Delsarte–Yudin and Cohn–Woo three-point bounds for 39 axes on ℝP⁶ with the Riesz repulsion 1/r⁶

N = 39 undirected axes in ℝ⁷ act as classical particles. Two at an angle θ have the distance r = sin θ. The energy E sums 1/r⁶ over all 741 pairs, and E₀ is its minimum.

Bounds are rounded outwards (lower ones down, upper ones up). The percentages that pairs and triples leave or close come from the printed bounds.

With t = cos²θ, a pair has f(t) = 1/(1 − t)³. The zonal polynomials of ℝP⁶ are P₁ = (7t − 1)/6, P₂ = (33t² − 18t + 1)/16, P₃ = (143t³ − 143t² + 33t − 1)/32, P₄ = (4199t⁴ − 6188t³ + 2730t² − 364t + 7)/384, … By the addition theorem, each structure factor S_k = 1 + (2/39) Σ_pairs P_k(t) is a sum of squares. For h = Σ c_k P_k,
E = 760.5 c₀ − 19.5 h(1) + Σ_pairs (f − h) + 19.5 Σ_(k≥1) c_k S_k,
so E₀ ≥ 760.5 c₀ − 19.5 h(1) if h ≤ f and c₁, c₂, … ≥ 0.

Where should h touch f? The uniform moments are ⟨t^j⟩ = 1/7, 1/21, 5/231, … If S₁ to S_m vanished, a particle's 38 partners would have Σ t^j = 39⟨t^j⟩ − 1 = 32/7, 6/7, −12/77, … up to j = m. Rule m, the Gauss or Radau quadrature for these sums, puts w partners at each root t of a polynomial. As f's derivatives are nonnegative, its Hermite interpolant there is an h ≤ f. Each has c_k ≥ 0, and proves E₀ ≥ 19.5 Σ w f. The last column is the rule's own 1 + Σ w P_(m+1)(t), which no real configuration can make negative. All entries are calculated from the unrounded t and w.
m | polynomial | t (w) | f(t) | lower bound | S_(m+1)
1 | 133t − 16 | 0.120 (38) | 1.469 | 1088.4 | −0.63
2 | t(16t − 3) | 0 (13.62), 3/16 (24.38) | 1.000, 1.864 | 1151.94 | 1.4
At m = 3, 121t² + 102t − 15 has a root outside (0, 1). Rule 2 has S₄ = 1.2, S₅ = 0.57, S₆ = 1.4, S₇ = 0.83, S₈ = 1.0, and nothing negative up to k = 14, so by duality those degrees add nothing.

For an explicit h of degree 2, round the nodes to 0, 0.2, 0.2 (doubled where h is tangent). Calculated unrounded and shown to 5 decimals, f's divided differences are
order 0: 1, 1.95313, 1.95313
order 1: 4.76563, 7.32422
order 2: 12.79297
h = 1 + 4.76563t + 12.79297t(t − 0.2)
= 1 + 2.20703t + 12.79297t²
= 1.92448 + 7.87287 P₁ + 6.20265 P₂.
Here f − h = t(t − 0.2)² f⁽³⁾(ξ)/6 ≥ 0, h(1) = 16 and E₀ ≥ 1151.5.

Could real particles follow rule 2? Call its shells A, B. The polynomials ℓ_a = Σ ℓ_ak P_k that are 1 on shell a and 0 on the others are 0.2381 − 4.5714 P₁, 0.7619 + 4.5714 P₁. Sums of their products would be uniform averages, so a pair in shell c, at t, would carry 39 Σ ℓ_ak ℓ_bk P_k(t)/n_k − ℓ_a(1)δ_bc − ℓ_b(1)δ_ac triangles with the other sides a and b, where n_k = 1, 27 counts harmonics. The table uses the unrounded t and ℓ.
ab on c | Gram determinant (best signs) | count
AA on A | 1 | 5.847
AB on A | 0.813 | 6.772
BB on A | 0.625 | 17.608
AA on B | 0.813 | 3.783
AB on B | 0.625 | 9.836
BB on B | 0.6 | 13.545
The counts aren't all integers.

For three distinct particles x, y, z let u = x·y, v = x·z, p = y·z − uv and q = (1 − u²)(1 − v²). The zonal polynomials of the azimuths about x become Q₀ = 1, Q₁ = p, Q₂ = (6p² − q)/5, Q₃ = (8p³ − 3pq)/5, Q₄ = (80p⁴ − 48p²q + 3q²)/35, Q₅ = (24p⁵ − 20p³q + 3pq²)/7, … Averaged over triples, for i, j of the parity of k, M_k[i, j] = 37⟨u^i v^j Q_k⟩ + ⟨u^(i+j) (1 − u²)^k⟩ is positive semidefinite, by the same addition theorem, and the Gram determinant requires q ≥ p². A semidefinite program adds this up to total degree D, and interval arithmetic verifies its bound (D = 20 lost precision and is left out).
D | moments | nearest shells t (w) with w > 0.06, uncertified | lower bound | seconds
8 | 14 | 0 (13.6), 0.19 (24.4) | no gain | 0.08
12 | 33 | 0 (13.6), 0.19 (24.4) | no gain | 0.1
16 | 63 | 0 (13.6), 0.19 (24.4) | no gain | 0.4

The best of 1000 numerical descents has, numerically, 5 kinds of site (18 + 9 + 6 + 3 + 3), with t from 0.0002 to 0.256. Its verified energy gives 1151.94 ≤ E₀ ≤ 1158.72. Pairs alone leave 0.59% of the upper bound. Triples close 0% of that at D = 8, 0% at D = 12 and 0% at D = 16, leaving 0.59%.